Casimir inequalities for a spin-(1, 3/2, ½) Heisenberg strip with three sites, one triangle and two squares per cell

Each cell n ∈ ℤ has spins aₙ, bₙ and cₙ of lengths 1, 3/2 and ½ (ħ = 1), and

H = Σₙ [aₙ·cₙ + aₙ·aₙ₊₁ + aₙ·bₙ₊₁ + bₙ·cₙ₊₁ + cₙ·bₙ₊₁ + cₙ·aₙ₊₂].

Bound the ground-state energy per cell, e, in exact rationals by adding angular momenta.

Bounds are rounded outwards (lower ones down, upper ones up), but a fraction's decimal after ≈ is rounded to the nearest. The gap and percentages come from the printed bounds.

Averaged over n, let x = ⟨aₙ·cₙ⟩, y = ⟨aₙ·aₙ₊₁⟩, z = ⟨aₙ·bₙ₊₁⟩, u = ⟨bₙ·cₙ₊₁⟩, v = ⟨cₙ·bₙ₊₁⟩ and w = ⟨cₙ·aₙ₊₂⟩, so that e = x + y + z + u + v + w. A block here is two groups of spins, with one coupling inside each and one between them. The pairs in a group of total length A add up to [A(A + 1) − Σs(s + 1)]/2, and groups of lengths A ≥ B have a scalar product in [−B(A + 1), AB]. A block's lowest level is a linear inequality on the means, and a linear program combines these.

Single bonds give x ≥ −1, y ≥ −2, z ≥ −5/2, u ≥ −5/4, v ≥ −5/4 and w ≥ −1, so e ≥ −1 − 2 − 5/2 − 5/4 − 5/4 − 1 = −9.

Blocks of three spins:
- With a₁ + b₂ of length ½, 3/2 or 5/2, 3 c₁·(a₁ + b₂) + a₁·b₂ is at least −9/4 − 5/2 = −19/4, −15/4 − 1 = −19/4 or −21/4 + 3/2 = −15/4, so 3x + z + 3v ≥ −19/4 (the last optimum had −37/4).
- a₂·(a₁ + a₃) ≥ −1×(2 + 1), so y ≥ −3/2 (was −2).
- a₁·(a₂ + b₂) ≥ −1×(5/2 + 1), so y + z ≥ −7/2 (was −9/2).
- c₂·(b₁ + a₄) ≥ −½×(5/2 + 1), so u + w ≥ −7/4 (was −9/4).
Then e = (1/3)(3x + z + 3v) + (1/3)y + (2/3)(y + z) + (u + w) ≥ −19/12 − 1/2 − 7/3 − 7/4 = −37/6 ≈ −6.1667. An optimal point is x = 0, y = −3/2, z = −2, u = −13/12, v = −11/12, w = −2/3.

Blocks of up to four spins:
- With a₁ + c₁ of length ½ or 3/2, 3 b₂·(a₁ + c₁) + 5 a₁·c₁ is at least −15/4 − 5 = −35/4 or −45/4 + 5/2 = −35/4, so 5x + 3z + 3v ≥ −35/4.
- a₂·(a₁ + a₃ + b₃) ≥ −1×(7/2 + 1), so 2y + z ≥ −9/2 (was −5).
- c₂·(b₁ + b₃ + a₄) ≥ −½×(4 + 1), so u + v + w ≥ −5/2 (was −8/3).
Then e = (1/8)(3x + z + 3v) + (1/8)(5x + 3z + 3v) + (1/2)(2y + z) + (1/4)(u + v + w) + (3/4)(u + w) ≥ −19/32 − 35/32 − 9/4 − 5/8 − 21/16 = −47/8 = −5.875. An optimal point is x = −1/4, y = −11/8, z = −7/4, u = −5/4, v = −3/4, w = −1/2. Such blocks of five or six gain nothing in x, y, z, u, v and w alone.

Bring in the uncoupled p = ⟨bₙ·aₙ₊₁⟩ and q = ⟨bₙ·bₙ₊₂⟩, which must cancel in the end:
- With b₁ + a₂ + b₃ of length 0, 1, 2, 3 or 4, 6 c₂·(b₁ + a₂ + b₃) + b₁·a₂ + b₁·b₃ + a₂·b₃ is at least −19/4, −39/4, −43/4, −43/4 or −39/4, so 6x + z + 6u + 6v + p + q ≥ −43/4.
- a₃·(c₁ + a₂ + b₄) ≥ −1×(3 + 1), so y + z + w ≥ −4.
- a₃·(c₁ + a₂ + a₄ + b₄) ≥ −1×(4 + 1), so 2y + z + w ≥ −5.
- With a₂ + b₃ of length ½, 3/2 or 5/2, −b₁·(a₂ + b₃) + a₂·b₃ is at least −3/4 − 5/2 = −13/4, −9/4 − 1 = −13/4 or −15/4 + 3/2 = −9/4, so z − p − q ≥ −13/4.
Then e = (1/11)(6x + z + 6u + 6v + p + q) + (1/11)(5x + 3z + 3v) + (1/11)(y + z + w) + (5/11)(2y + z + w) + (1/11)(z − p − q) + (2/11)(u + v + w) + (3/11)(u + w) ≥ −43/44 − 35/44 − 4/11 − 25/11 − 13/44 − 5/11 − 21/44 = −62/11 ≈ −5.6364. An optimal point is x = −1/22, y = −1, z = −23/11, u = −37/44, v = −3/4, w = −10/11, p = 5/4, q = −1/11.

Bring in the uncoupled r = ⟨cₙ·cₙ₊₂⟩ and t = ⟨cₙ·bₙ₊₃⟩, which must cancel in the end:
- With c₁ + c₃ + b₄ of length ½, 3/2 or 5/2, 5 a₃·(c₁ + c₃ + b₄) + 2 (c₁·c₃ + c₁·b₄ + c₃·b₄) is at least −5 − 9/2 = −19/2, −25/2 − 3/2 = −14 or −35/2 + 7/2 = −14, so 5x + 5z + 2v + 5w + 2r + 2t ≥ −14.
- With c₃ + b₄ of length 1 or 2, −4 c₁·(c₃ + b₄) + c₃·b₄ is at least −2 − 5/4 = −13/4 or −4 + 3/4 = −13/4, so v − 4r − 4t ≥ −13/4.
Then e = (1/8)(6x + z + 6u + 6v + p + q) + (1/20)(5x + 5z + 2v + 5w + 2r + 2t) + (1/2)(2y + z + w) + (1/8)(z − p − q) + (1/8)(u + v + w) + (1/8)(u + w) + (1/40)(v − 4r − 4t) ≥ −43/32 − 7/10 − 5/2 − 13/32 − 5/16 − 7/32 − 13/160 = −89/16 = −5.5625. An optimal point is x = −1/16, y = −37/32, z = −59/32, u = −29/32, v = −3/4, w = −27/32, p = 23/32, q = 11/16, r = 1/8, t = 1/2.

All two-group blocks of up to six among nine consecutive spins (ordered a₁, b₁, c₁, a₂, …), with 24 unknowns, give e ≥ −5.2422 from 21 inequalities, a separate certificate that is not printed. The uncoupled p, q, r and t were picked with hindsight, by trying subsets of the means in this program's certificate.

From above, take products of blocks in which two groups at full length are coupled to their least total spin. The projection theorem gives the moments, and a bond between blocks has their product. Periods of 1, 2 and 3 cells were searched.
- Single spins, repeated every two cells: point a₁, b₁, c₁ up and a₂, b₂, c₂ down. Then x = 1/2, y = −1, z = −3/2, u = −3/4, v = −3/4 and w = 1/2, so e ≤ −3.
- Pairs, repeated every two cells: couple b₂ with c₁ to total spin 1, pointing down, so that ⟨c₁·b₂⟩ = −5/4, ⟨bᶻ₂⟩ = −5/4 and ⟨cᶻ₁⟩ = 1/4; likewise b₃ with c₂, pointing up; point a₁ up and a₂ down. Then x = 1/4, y = −1, z = −5/4, u = −5/16, v = −5/4 and w = 1/4, so e ≤ −53/16 = −3.3125.
- Up to four spins, repeated every cell: couple a₁ + c₃ (spin 3/2) with b₂ to a singlet, so that ⟨a₁·b₂⟩ = −5/2 and ⟨b₂·c₃⟩ = −5/4. Then x = 0, y = 0, z = −5/2, u = −5/4, v = 0 and w = 0, so e ≤ −15/4 = −3.75.

Numerically, weighted clusters of 8 spins certify e ≥ −5.473 (0.2 s for the best cluster tried), and a matrix-product state of bond dimension 32 certifies e ≤ −4.567 (3 s). The gap between the rational bounds −5.2422 (from all two-group blocks) and −15/4 is 1.49, about 33% of |e| ≈ 4.567.

The matrix-product state has x = 0.013, y = −0.969, z = −1.789, u = −0.992, v = −0.446, w = −0.385, p = −0.097, q = 0.888, r = 0.106 and t = 0.303 (uncertified). Its excess over −89/16, which includes its own error, is the sum of each inequality's slack times its multiplier:

inequality | slack | multiplier | product
6x + z + 6u + 6v + p + q ≥ −43/4 | 1.202 | 1/8 | 0.150
5x + 5z + 2v + 5w + 2r + 2t ≥ −14 | 3.121 | 1/20 | 0.156
2y + z + w ≥ −5 | 0.888 | 1/2 | 0.444
z − p − q ≥ −13/4 | 0.670 | 1/8 | 0.084
u + v + w ≥ −5/2 | 0.677 | 1/8 | 0.085
u + w ≥ −7/4 | 0.373 | 1/8 | 0.047
v − 4r − 4t ≥ −13/4 | 1.168 | 1/40 | 0.029

These products, from the rounded means, add up to 0.995.

With coupling J on the w bonds, e = x + y + z + u + v + Jw. Keep to coupled pairs. Other blocks then matter too:
- c₂·(b₁ + b₃) ≥ −½×(3 + 1), so u + v ≥ −2.

J | optimal x, y, z, u, v, w | e ≥
0 to 3/2 | −1/4, −11/8, −7/4, −5/4, −3/4, −1/2 | −43/8 − (1/2)J
3/2 to 4 | −1/4, −9/8, −7/4, −3/4, −3/4, −1 | −37/8 − J